Saturation field of competing exchange on the J₁–J₂–J₃ square lattice, J = (−3, 1, 1)

Spins 1/2 sit on the infinite J₁–J₂–J₃ square lattice. Its 2D cell has one site (A), and A(1,0) is A shifted by (1,0) cells. Each cell's six bonds form three symmetry classes:
class 1, J₁ = −3: A–A(1,0), A–A(0,1) (first neighbours, making a connected net)
class 2, J₂ = 1: A–A(1,1), A–A(1,−1) (second neighbours, making separate nets)
class 3, J₃ = 1: A–A(2,0), A–A(0,2) (third neighbours, making separate nets)
H = Σ J Sᵢ·Sⱼ − h Σ Sᶻᵢ counts each bond once, with ħ = 1. Bound h*, the least h at which the fully polarized state is a ground state.

Bounds are rounded outwards (lower ones down, upper ones up), and a tiny safety margin can shift even round values. Gaps and percentages come from the printed bounds.

Let p₁, p₂, p₃ average the singlet projector Π = 1/4 − S·S by class, and n average ν = 1/2 − Sᶻ. A cell's energy exceeds the polarized state's by 6p₁ − 2p₂ − 2p₃ + hn. Since 0 ≤ Πᵢⱼ ≤ νᵢ + νⱼ, and the antiferromagnetic couplings sum to 8 at A, h* ≤ 8.

A magnon is one flipped spin in a Bloch wave.

Each of these optimized states lies below the polarized one for h under its entry, by interval arithmetic.
state | h* ≥
one magnon, with Bloch phases (60°, 60°) per cell | 1.500
one 16-site cluster, repeated by (3,2) (2,−4), with n = 0.09 | 1.378
one 16-site cluster joined by four 4-site gates, repeated by (3,2) (2,−4), with n = 0.10 | 1.381
A search for compact bound states of two, three or four magnons found none that beats one magnon.

Spread the coefficients of 6p₁ − 2p₂ − 2p₃ + hn over a cluster to make an operator W, perhaps with added terms whose weights cancel over equivalent places. If W ≥ 0, then summing its symmetry copies shows that no state lies below the polarized one, so h* ≤ h. Here are six of 50 clusters tried with tuned weights, each the best trade-off of bound and simplicity in its size range, except V, picked as a weaker contrast:
I, a 5-site simplex with one of its 20 neighbours: A, A(1,0), A(−1,0), A(0,1), A(0,−1), A(−2,0)
II, a square with four of its 24 neighbours: A, A(1,0), A(1,2), A(0,2), A(0,1), A(1,1), A(−1,1), A(2,1)
III, a square with four of its 24 neighbours and two further sites: A, A(1,0), A(1,2), A(0,2), A(0,1), A(1,1), A(−1,1), A(2,1), A(−2,1), A(3,1)
IV, a triangle with nine of its 18 neighbours: A, A(1,0), A(0,−1), A(1,−1), A(−1,0), A(0,1), A(1,1), A(−1,−1), A(2,0), A(0,−2), A(−2,0), A(0,2)
V, a tetrahedron with eight of its 21 neighbours: A, A(2,0), A(1,1), A(1,−1), A(0,1), A(0,−1), A(2,1), A(2,−1), A(−1,0), A(3,0), A(1,2), A(1,−2)
VI, a triangle with eleven of its 18 neighbours: A, A(1,0), A(0,−1), A(1,−1), A(−1,0), A(0,1), A(1,1), A(−1,−1), A(2,0), A(0,−2), A(2,−1), A(1,−2), A(−2,0), A(0,2)
The table has the best h at which a search by Newton's method certified each, to 0.001, with the number of free weights in brackets.
cluster | sites | equal weights | tuned weights | added pair terms | added three-site terms | gap relative to 1.500 | seconds
I | 6 | 3.401 | 2.284 (10) | 2.236 (22) | 2.215 (46) | 48% | 2
II | 8 | 3.334 | 2.203 (7) | 2.161 (19) | 2.087 (52) | 39% | 7
III | 10 | 3.107 | 2.064 (10) | 2.024 (30) | 1.924 (100) | 28% | 19
IV | 12 | 2.921 | 1.967 (22) | 1.912 (78) | not run | 27% | 35
V | 12 | 4.001 | 2.443 (5) | 2.337 (15) | not run | 56% | 25
VI | 14 | 2.980 | 1.912 (28) | not run | not run | 27% | 34

At h = 2.07, number the sites of III from 1 to 10 and share out these weights evenly:
Π, class 1, total 6: 0 over 1–2, 3–4; 2.33 over 1–5, 2–6, 3–6, 4–5; 1.46 over 5–6; 1.81 over 5–7, 6–8; 0.4 over 7–9, 8–10
Π, class 2, total −2: −1.04 over 1–6, 2–5, 3–5, 4–6; −0.96 over 1–7, 2–8, 3–8, 4–7
Π, class 3, total −2: −0.69 over 1–4, 2–3; −0.9 over 5–8, 6–7; −0.41 over 5–9, 6–10
ν, total 2.07: 1.22 over 1, 2, 3, 4; 0.16 over 5, 6; 0.53 over 7, 8; 0.16 over 9, 10
With 1 to 6 flipped spins, W's lowest levels are 0.0013, 0.00028, 0.00071, 0.049, 0.18, 0.37, and no other sector of flipped spins goes below the least of them. Interval Cholesky factorization proves W ≥ 0.00027 outside the polarized state, where it vanishes, so h* ≤ 2.07. The table's 2.064 comes from a separate certificate at that h, with the weights tuned to seven decimals.

The best upper bound is the table's entry for IV with added pair terms, whose certificate isn't printed. So 1.500 ≤ h* ≤ 1.912. Cluster IV closes 94% of the distance from 8 to 1.500. No state tried beats the single magnon's 1.500, but the bounds leave room for one.